Casimir inequalities for a spin-(1, ½, 1) Heisenberg strip with three sites, one square and two pentagons per cell

Each cell n ∈ ℤ has spins aₙ, bₙ and cₙ of lengths 1, ½ and 1 (ħ = 1), and

H = Σₙ [aₙ·bₙ + bₙ·cₙ + aₙ·bₙ₊₁ + bₙ·cₙ₊₁ + cₙ·aₙ₊₁].

Bound the ground-state energy per cell, e, in exact rationals by adding angular momenta.

Bounds and percentage ranges are rounded outwards (lower ends down, upper ends up), but a fraction's decimal after ≈ is rounded to the nearest. The gap and percentages come from the printed bounds.

Averaged over n, let x = ⟨aₙ·bₙ + bₙ·cₙ⟩/2, y = ⟨aₙ·bₙ₊₁ + bₙ·cₙ₊₁⟩/2 and z = ⟨cₙ·aₙ₊₁⟩, so that e = 2x + 2y + z. A block here is two groups of spins, with one coupling inside each and one between them. The pairs in a group of total length A add up to [A(A + 1) − Σs(s + 1)]/2, and groups of lengths A ≥ B have a scalar product in [−B(A + 1), AB]. A block's lowest level, averaged over its images under the lattice's symmetries, is a linear inequality on the means, and a linear program combines these.

Single bonds give x ≥ −1, y ≥ −1 and z ≥ −2, so e ≥ −2 − 2 − 2 = −6.

Blocks of three spins:
- b₁·(a₁ + c₁) ≥ −½×(2 + 1), so x ≥ −3/4 (the last optimum had −1).
- c₁·(b₁ + a₂) ≥ −1×(3/2 + 1), so x + z ≥ −5/2 (was −3).
- b₂·(a₁ + c₃) ≥ −½×(2 + 1), so y ≥ −3/4 (was −1).
Then e = x + (x + z) + 2y ≥ −3/4 − 5/2 − 3/2 = −19/4 = −4.75. An optimal point is x = −3/4, y = −3/4, z = −7/4.

Blocks of four spins:
- b₁·(a₁ + c₁ + c₂) ≥ −½×(3 + 1), so 2x + y ≥ −2 (was −9/4).
- b₂·(a₁ + a₂ + c₃) ≥ −½×(3 + 1), so x + 2y ≥ −2 (was −9/4).
- c₂·(b₁ + b₂ + a₃) ≥ −1×(2 + 1), so x + y + z ≥ −3 (was −13/4).
Then e = (1/3)(2x + y) + (1/3)(x + 2y) + (x + y + z) ≥ −2/3 − 2/3 − 3 = −13/3 ≈ −4.3333. An optimal point is x = −2/3, y = −2/3, z = −5/3.

Blocks of five spins:
- b₂·(a₁ + a₂ + c₂ + c₃) ≥ −½×(4 + 1), so x + y ≥ −5/4 (was −4/3).
Then e = (x + y) + (x + y + z) ≥ −5/4 − 3 = −17/4 = −4.25. An optimal point is x = −1/2, y = −3/4, z = −7/4. Such blocks of six gain nothing in x, y and z alone.

Bring in the uncoupled p = ⟨bₙ·aₙ₊₁ + cₙ·bₙ₊₁⟩/2, q = ⟨bₙ·bₙ₊₁⟩ and r = ⟨bₙ·aₙ₊₂ + cₙ·bₙ₊₂⟩/2, which must cancel in the end:
- With b₁ + b₂ + a₃ of length 0, 1 or 2, 2 c₂·(b₁ + b₂ + a₃) + b₁·b₂ + b₁·a₃ + b₂·a₃ is at least 0 − 7/4 = −7/4, −4 − 3/4 = −19/4 or −6 + 5/4 = −19/4, so 2x + 2y + 2z + p + q + r ≥ −19/4.
- With b₁ + c₁ of length ½ or 3/2, −3 b₂·(b₁ + c₁) + b₁·c₁ is at least −3/4 − 1 = −7/4 or −9/4 + 1/2 = −7/4, so x − 3p − 3q ≥ −7/4.
- b₁·a₃ ≤ ½×1, so r ≤ 1/2.
Then e = (2/3)(x + y) + (1/6)(x + 2y) + (1/2)(2x + 2y + 2z + p + q + r) + (1/6)(x − 3p − 3q) − (1/2)r ≥ −5/6 − 1/3 − 19/8 − 7/24 − 1/4 = −49/12 ≈ −4.0833. An optimal point is x = −1/2, y = −3/4, z = −19/12, p = 1/3, q = 1/12, r = 1/2.

All two-group blocks of up to six among nine consecutive spins (ordered a₁, b₁, c₁, a₂, …), with 16 unknowns, give e ≥ −3.9072 from 16 inequalities, a separate certificate that is not printed. The uncoupled p, q and r were picked with hindsight, by trying subsets of the means in this program's certificate.

From above, take products of blocks in which two groups at full length are coupled to their least total spin. The projection theorem gives the moments, and a bond between blocks has their product. Periods of 1, 2 and 3 cells were searched.
- Single spins, repeated every three cells: point a₁, c₁, c₂, b₃ up and b₁, a₂, b₂, a₃, c₃ down. Then x = (−5×1/2 + 1/2)/6 = −1/3, y = (−3×1/2 + 3×1/2)/6 = 0 and z = −1, so e ≤ −5/3 ≈ −1.6667.
- Pairs, repeated every three cells: couple a₁ with b₂ to total spin ½, pointing up, so that ⟨a₁·b₂⟩ = −1, ⟨aᶻ₁⟩ = 2/3 and ⟨bᶻ₂⟩ = −1/6; likewise c₃ with b₃, pointing down; couple c₁ with a₂ to a singlet, so that ⟨c₁·a₂⟩ = −2; likewise c₂ with a₃; point b₁ down. Then x = (−1/3 + 4×0 − 1)/6 = −2/9, y = (−1 + 4×0 + 1/9)/6 = −4/27 and z = (−2×2 − 4/9)/3 = −40/27, so e ≤ −20/9 ≈ −2.2222.
- Up to five spins, repeated every two cells: couple b₁ + a₂ (spin 3/2) with c₁ + b₂ (spin 3/2) to a singlet, so that, for example, ⟨b₁·b₂⟩ = −5/12, ⟨c₁·a₂⟩ = −5/3 and ⟨b₁·c₁⟩ = −5/6; couple c₂ with a₃ to a singlet, so that ⟨c₂·a₃⟩ = −2. Then x = (2×0 − 2×5/6)/4 = −5/12, y = 0 and z = (−5/3 − 2)/2 = −11/6, so e ≤ −8/3 ≈ −2.6667.

Numerically, locally translation-invariant density matrices on 8 spins certify e ≥ −3.849 (0.9 s for the best cluster tried), and a matrix-product state of bond dimension 32 certifies e ≤ −3.446 (3 s). The gap between the rational bounds −3.9072 (from all two-group blocks) and −8/3 is 1.24, about 36% of |e| ≈ 3.446. By the numerical bounds, the rational lower bound's own error is 4 to 38% of that gap.

The matrix-product state has x = −0.380, y = −0.555, z = −1.576, p = 0.213, q = 0.093 and r = 0.373 (uncertified). Its excess over −49/12, which includes its own error, is the sum of each inequality's slack times its multiplier:

inequality | slack | multiplier | product
x + y ≥ −5/4 | 0.315 | 2/3 | 0.210
x + 2y ≥ −2 | 0.510 | 1/6 | 0.085
2x + 2y + 2z + p + q + r ≥ −19/4 | 0.407 | 1/2 | 0.204
x − 3p − 3q ≥ −7/4 | 0.452 | 1/6 | 0.075
r ≤ 1/2 | 0.127 | 1/2 | 0.064

These products, from the rounded means, add up to 0.638.

With coupling J on the z bonds, e = 2x + 2y + Jz. Leaving out the uncoupled pairs, the inequalities above give:

J | optimal x, y, z | e ≥
0 to 2 | −1/2, −3/4, −7/4 | −5/2 − (7/4)J
2 to 4 | −1/2, −1/2, −2 | −2 − 2J